A band-filling lower bound for the Hubbard model on the anisotropic triangular lattice at n = 3/4

Spin-½ electrons move on an infinite two-dimensional lattice. The bond vectors, in the lattice basis, are of two types:
  α (sides): (1,0), (0,1), with t = 1
  β (one diagonal): (1,1), with t = 0.7
Each site has six bonds.

  H = −Σ_bonds t T_ij + Σ_sites U d_i,

with T_ij = Σ_σ (c†_iσ c_jσ + h.c.), n_i = n_i↑ + n_i↓ and d_i = n_i↑ n_i↓. Here U = 2. There are n = 3/4 electrons per site, and e is the ground-state energy per site. How well does Pauli's principle for the Hubbard operators bound e?

Bounds are rounded outwards (lower ones down, upper ones up). Gaps and percentages come from the printed numbers.

All sites are equivalent, so a ground state averaged over lattice symmetries and spin rotations has ⟨n_iσ⟩ = 3/8. Split c_σ into ξ_σ = c_σ(1 − n_−σ) and η_σ = c_σ n_−σ. Their mean anticommutators are 5/8 and 3/8, with no cross term. On a site Σ_σ η†η = 2d and ξ†η = 0, so for any μ and λ, H − μN is a quadratic form in (ξ, η). Each level ε of the hopping matrix gives it the block [[ε − μ, ε − λ], [ε − λ, ε − μ + 1]]. Since 0 ≤ A†A ≤ {A, A†} for any sum A of these operators, the matching block of occupations lies between 0 and diag(5/8, 3/8). Its least energy f is the sum of the negative eigenvalues of that diagonal matrix times the form's block. They solve E² − τE + D = 0, with τ the product's trace and D its determinant. With both spins,
  e ≥ 0.75μ + 2 avg f(ε),
where avg is the mean over the levels.

The band is ε = −2 cos k₁ − 2 cos k₂ − 1.4 cos(k₁ + k₂). Let w sum the products of t over the walks of j steps from the origin to each site. By j:
    1: 1 on (−1,0), (0,−1), (0,1), (1,0); 0.7 on (−1,−1), (1,1). Σw² = 4.98.
    2: 4.98 on (0,0); 2 on (−1,−1), (−1,1), (1,−1), (1,1); 1.4 on (−2,−1), (−1,−2), (−1,0), (0,−1), (0,1), (1,0), (1,2), (2,1); 1 on (−2,0), (0,−2), (0,2), (2,0); 0.49 on (−2,−2), (2,2). Σw² = 60.9606.
    3: 11.94 on 4 sites; 9.429 on (−1,−1), (1,1); 8.4 on (0,0); 4.47 on 4 sites; 4.2 on 8 sites; 3 on 4 sites; 2.1 on 4 sites; 1.47 on 4 sites; 1 on 4 sites; 0.343 on (−3,−3), (3,3). Σw² ≈ 1106.2.
    4: 60.9606 on (0,0); 41.64 on (−1,−1), (1,1); 37.716 on 4 sites; 35.76 on (−1,1), (1,−1); 29.316 on 4 sites; 24.82 on 4 sites; 18.7204 on (−2,−2), (2,2); 11.2 on 4 sites; 9.88 on 4 sites; 9.772 on 4 sites; 8.4 on 4 sites; 6 on (−2,2), (2,−2); 5.88 on (−3,−3), (3,3); 4 on 4 sites; 2.94 on 4 sites; 2.8 on 4 sites; 1.372 on 4 sites; 1 on 4 sites; 0.2401 on (−4,−4), (4,4). Σw² ≈ 23873.
The moment M_j = avg ε^j is (−1)^j w at the start, and M_2j = Σw². These and longer walks give M_1 = 0, M_2 = 4.98, M_3 = −8.4, M_4 = 60.9606, M_5 = −209.16, M_6 ≈ 1106.2, M_7 ≈ −4809.9 and M_8 ≈ 23873. Numbers marked ≈ are rounded from exact fractions, which the later steps use.

A site's |t| add up to 5.4, so x = ε/5.4 lies in [−1, 1], and any polynomial p(x) ≤ f there gives a bound. It suffices that p ≤ 0, p ≤ τ and p² − τp + D ≥ 0, which exact root isolation confirms. The mean of x^j is M_j/5.4^j, shown rounded where it is long.
  μ = −0.3, λ = −0.7: τ = ε + 0.675, D = 0.046875ε − 3/128, p = −3.129x² + 1.998x − 0.32, and −0.225 + 2(−0.32 − 3.129 × 83/486) gives e ≥ −1.9338.
  μ = 0, λ = −0.4: τ = ε + 0.375, D = 0.046875ε − 0.0375, p = 1.978x⁴ + 0.292x³ − 4.198x² + 2.249x − 0.322, and 0 + 2(−0.322 − 4.198 × 83/486 + 0.292 × (−0.0533455) + 1.978 × 0.0716926) gives e ≥ −1.8255.
  μ = −0.1, λ = −0.6: τ = ε + 0.475, D = −15/256, p = −8.098x⁶ − 6.267x⁵ + 8.084x⁴ + 4.256x³ − 5.407x² + 1.61x − 0.188, and −0.075 + 2(−0.188 − 5.407 × 83/486 + 4.256 × (−0.0533455) + 8.084 × 0.0716926 − 6.267 × (−0.0455523) − 8.098 × 0.0446135) gives e ≥ −1.7444.
For the last, with each entry rounded from its exact value:
ε | τ | D | roots | f | p
−5.4 | −4.925 | −0.059 | −4.937, 0.012 | −4.937 | −5.208
−4.05 | −3.575 | −0.059 | −3.591, 0.016 | −3.591 | −3.629
−2.7 | −2.225 | −0.059 | −2.251, 0.026 | −2.251 | −2.302
−1.35 | −0.875 | −0.059 | −0.938, 0.063 | −0.938 | −0.959
0 | 0.475 | −0.059 | −0.102, 0.577 | −0.102 | −0.188
1.35 | 1.825 | −0.059 | −0.032, 1.857 | −0.032 | −0.033
2.7 | 3.175 | −0.059 | −0.018, 3.193 | −0.018 | −0.020
4.05 | 4.525 | −0.059 | −0.013, 4.538 | −0.013 | −0.597
5.4 | 5.875 | −0.059 | −0.010, 5.885 | −0.010 | −6.010

Upper bounds come from trial states. Uncorrelated sites, filled at random so as to minimize just the on-site terms, have energy 0. A Hartree–Fock state with no appreciable local spins and about equal densities on all sites gives e ≤ −1.5862. Separate strips holding 5/6 of the bonds, in matrix-product states of bond dimension 50, give e ≤ −1.3391. A gap is the distance from a lower bound to −1.5862, relative to the energy 1.5862 gained over the uncorrelated sites.

Higher degrees use longer walks:
highest degree allowed | μ | λ | lower bound | gap | seconds
2 | −0.3 | −0.7 | −1.9338 | 22% | 0.2
4 | 0 | −0.4 | −1.8255 | 15% | 0.1
6 | −0.1 | −0.6 | −1.7444 | 10% | 0.2
8 | 0.12 | −0.28 | −1.7039 | 7.4% | 0.3
12 | 0 | −0.45 | −1.6828 | 6.1% | 0.4
16 | 0.04 | −0.4 | −1.6744 | 5.6% | 0.8
24 | 0.03 | −0.4 | −1.6684 | 5.2% | 0.9

Bounding the two parts of H separately gives −1.8791 for the free band (at degree 24) and 0 for the on-site term, a gap of 18%. The table's last row closes 72% of that. With λ = μ, so that no multiple of ξ†η = 0 is added to H − μ Σ c†c, degree 24 gives −1.7892 in place of −1.6684.

Anderson's bound instead spreads one cell of H − μN over equivalent terms of an operator h on the sites 00 01 10 11 12 21, numbered from 1, and takes its lowest level over all particle numbers. Sites are named by position, so 10 is the site at (1,0). The best weights, at μ = 0.09, round to
  h = −0.3(T_12 + T_13)/2 − 0.82(T_24 + T_34)/2 − 0.88(T_45 + T_46)/2 − 0.57 T_14 − 0.13(T_25 + T_36)/2 + 0.2 d_1 + 0.37(d_2 + d_3)/2 + 1.4 d_4 + 0.03(d_5 + d_6)/2 − 0.08 n_1 − 0.04(n_2 + n_3)/2 − 0.1 n_4 + 0.13(n_5 + n_6)/2.
With 0, 1, 2, … electrons the lowest levels are about 0.00, −1.18, −2.131, −2.171, −2.176, −2.175, −2.153, −2.02, −1.87, −1.57, −1.22, −0.03, 1.82. The proved minimum gives e ≥ −2.1757 + 0.09 × 0.75 = −2.1082. A separate certificate, not shown, has less rounded coefficients, and its own minimum over all particle numbers gives −2.1076.
Below, U varies, and new upper bounds are from mean-field states.
U | separate parts | degree 24 | cluster | upper bound
0.5 | −1.8791 | −1.8139 | −2.2820 | −1.7972
1 | −1.8791 | −1.7581 | −2.2196 | −1.7269
2 | −1.8791 | −1.6684 | −2.1076 | −1.5862
4 | −1.8791 | −1.5451 | −1.9231 | −1.3050
8 | −1.8791 | −1.4008 | −1.6747 | −0.9611
The cluster never beats the degree-24 bound here.

Result: −1.6684 ≤ e ≤ −1.5862, a gap of 5.2%. The lower bound comes from band filling at degree 24, by a separate certificate that is not shown.